Two spin-½ fermions in a triple well, in one dimension

Two spin-½ fermions (ħ = m = 1) move in the continuum on the whole line, in the potential v(x) = −5 exp(−(x + 2.5)²/0.5625) − 4.5 exp(−x²/0.5625) − 5 exp(−(x − 2.5)²/0.5625). They have the Rydberg-dressed repulsion w(r) = 0.5/[1 + r⁶]. E is the lowest singlet, and E′ the lowest triplet.

Bounds, including those on v and orbital energies, are rounded outwards (lower ones down, upper ones up). Tabulated gaps come from the printed numbers.

Cutting the line at ±6 with Neumann conditions can only lower E, and v ≥ −0.001 outside. With one or two particles out there, their repulsion dropped and the rest bounded as below, the energy is at least −3.241 − 0.001 = −3.242 or −2 × 0.001 = −0.002. So a lower bound for |x| < 6 holds on the whole line, up to −3.242.

Inside the cuts, orbitals 1 to 3 have energies of at least −3.241, −3.234, −2.837. Dropping w gives E ≥ −2 × 3.241 = −6.482.

A preliminary trial state gives E ≤ −6.47. Bazley's inequality w ≥ P[P(w + c)⁻¹P]⁻¹P − c holds for any projection P and shift c > 0. If P keeps the orbital products with energy under the cutoff −6.47 + c, all others stay at or above −6.47, and a finite matrix gives the bound. For the orbitals (1,1) alone, ⟨w⟩ ≈ 0.209 would become 1/2.415 − 0.3 ≈ 0.114 at c = 0.3. The cutoff −6.17 keeps (1,1), (1,2) and (2,2), where 1/(w + 0.3) ≈ [[2.415, 0, −0.937], [0, 1.457, 0], [−0.937, 0, 2.371]]. From unrounded entries and orbital energies, H becomes [[−6.2930, 0, 0.1932], [0, −6.0878, 0], [0.1932, 0, −6.2681]], which gives −6.475. The final trial state's main configurations in the first eight orbitals have these uncertified weights.
orbitals | energy | in that matrix's lowest state | in the final trial state
(1,1) | −2 × 3.241 = −6.482 | 0.5320 | 0.5306
(2,2) | −2 × 3.234 = −6.468 | 0.4680 | 0.4693
all others | – | under 0.0005 | 0.0001

Rayleigh–Ritz with walls at ±6 gives upper bounds, and gaps are relative to w's effect, 0.00791.
c | cutoff | Neumann states | lower | upper | gap | time
0.3 | −6.17 | 3 | −6.47418 | −6.47402 | 2.0% | 20 ms
3 | −3.47 | 11 | −6.4740980 | −6.4740890 | 0.11% | 20 ms
5 | −1.47 | 27 | −6.4740959 | −6.4740912 | 0.059% | 30 ms
Neumann cuts at ±3 give −7.679 inside and −7.046 outside, and walls there give −5.400. Neumann cuts at ±4 give −6.499 inside and −3.345 outside, and walls there give −6.450. Altogether −6.4740959 ≤ E ≤ −6.4740912. Even without w, the enclosures of the orbital energies would leave a gap of 2.7×10⁻⁶.

The same method encloses the other state.
state | bound without w (inside the cuts) | main orbitals and weight | lower | upper | minus E
lowest triplet | −6.475 | (1,2), over 99% | −6.4738570 | −6.4738494 | [0.0002342, 0.0002465]

Other repulsions give:
w | E | E′ − E
0.05/[1 + r⁶] | [−6.47564, −6.47562] | [0.00155, 0.00158]
0.125/[1 + r⁶] | [−6.47477, −6.47476] | [0.00072, 0.00075]
0.25/[1 + r⁶] | [−6.47440, −6.47439] | [0.00041, 0.00044]
0.75/[1 + r⁶] | [−6.47391, −6.47390] | [0.00015, 0.00017]